Slowest relaxation of a stirred mixture of 3 species

N particles react by
2A ⇌ A + C, k = 1 forward, 2 back
2A ⇌ B + C, k = 1 forward, 4 back
2B ⇌ B + C, k = 1 forward, 1 back
B + C ⇌ 2C, k = 1 forward, 1 back
at rates k·nn′/N, or k·n(n − 1)/N for like reactants. Bound the master equation's least nonzero decay rate Δ, over all compositions, as N → ∞.

All bounds are rounded outwards (lower ones down, upper ones up). The percentage width comes from the printed bounds.

Write dp/dt = −Hp/N. Detailed balance holds at A:B:C = 2:1:1, so H is similar to a sum of positive terms hᵢⱼ, one for each pair of particles. Two particles: H = [[4,−2,0,−4,0], [−2,2,0,0,0], [0,0,2,−1,0], [−2,0,−2,6,−2], [0,0,0,−1,2]] on AA,AC,BB,BC,CC; and H = 0 on any other pair. So a pair term has norm at most 8.606.

Upper bounds. The fractions obey a′ = −3a² + 2ac + 8bc, b′ = a² − b² − 4bc + c², c′ = 2a² − 2ac + b² − 4bc − c². Near an equilibrium, linear observables are eigenfunctions up to an error of order 1/√N, so each nonzero eigenvalue x of the linearized dynamics is at least Δ. Its matrix is minus the Jacobian. For example, by composition A:B:C,
2:1:1 has [[5,−4,−6], [−2,3,1], [−3,1,5]]/2, x(2x² − 13x + 14) = 0, so Δ ≤ (13 − √57)/4 ≤ 1.3626.

Lower bounds. H² sums products of pair terms that coincide (≥ 0), share one particle (T) or are disjoint (R ≥ 0). If T + tR ≥ κH for n particles and some fixed t, averaging over the n-subsets of N particles gives T + tR(n − 3)/(N − 3) ≥ κH(N − 2)/(n − 2). For large N the left side is at most H², so Δ ≥ κ/(n − 2). For n = 3, κ is the least generalized eigenvalue away from the zero mode. On the class of connected states on which H acts:
AAA,AAB,AAC,ABB,ABC,ACC,BBB,BBC,BCC,CCC: H = [[12,0,−4,0,−4,0,0,0,0,0], [0,4,0,0,−2,0,0,−8,0,0], [−6,0,8,0,0,−4,0,0,−8,0], [0,0,0,2,−1,0,0,0,0,0], [−6,−2,0,−2,8,−2,0,0,0,0], [0,0,−2,0,−1,6,0,0,0,0], [0,0,0,0,0,0,6,−2,0,0], [0,−2,0,0,0,0,−6,14,−4,0], [0,0,−2,0,0,0,0,−4,14,−6], [0,0,0,0,0,0,0,0,−2,6]], T = [[108,8,−56,0,−40,16,0,0,32,0], [12,8,0,4,−12,4,24,−64,24,0], [−84,0,68,0,20,−32,0,24,−96,24], [0,2,0,0,−2,0,0,0,0,0], [−60,−12,20,−4,40,−12,0,0,0,0], [12,2,−16,0,−6,24,0,0,0,0], [0,2,0,0,0,0,30,−24,6,0], [0,−16,6,0,0,0,−72,138,−80,18], [12,6,−24,0,0,0,18,−80,138,−72], [0,0,2,0,0,0,0,6,−24,30]], 23κ⁹ − 905κ⁸ + 13742κ⁷ − 100460κ⁶ + 341992κ⁵ − 231584κ⁴ − 1770208κ³ + 4823008κ² − 3882496κ + 361472 = 0, κ = −2.406
That proves nothing.

Lower bounds on Δ as n grows. Knabe's version uses only the n-particle gap ε and the pair term's norm, and the other columns are κ/(n − 2):
n | largest matrix | gap ε of H ≥ | Knabe (ε − 8.606)/(n − 2) | t = 0 | t = 1 | t = 100 | seconds
3 | 10 | 1.875 | none | fails (≈ −2.4) | fails (≈ −2.4) | fails (≈ −2.4) | 0.01
4 | 15 | 3.692 | none | fails (≈ −0.69) | 0.530 | 1.23 | 0.02
5 | 21 | 5.102 | none | 0.395 | 0.918 | 1.349 | 0.02
7 | 36 | 7.861 | none | 0.926 | 1.11 | 1.3564 | 0.02
10 | 66 | 11.96 | 0.419 | 1.08 | 1.21 | 1.3591 | 0.03
15 | 136 | 18.79 | 0.783 | 1.17 | 1.273 | 1.3605 | 0.09
25 | 351 | 32.42 | 1.03 | 1.24 | 1.312 | 1.3614 | 0.7

So 1.3614 ≤ Δ ≤ 1.3626, a width of 0.088% of the upper bound. A worst state (uncertified) at n = 25, t = 100 has mean composition 48:27:25%, against 50:25:25% for the best equilibrium above.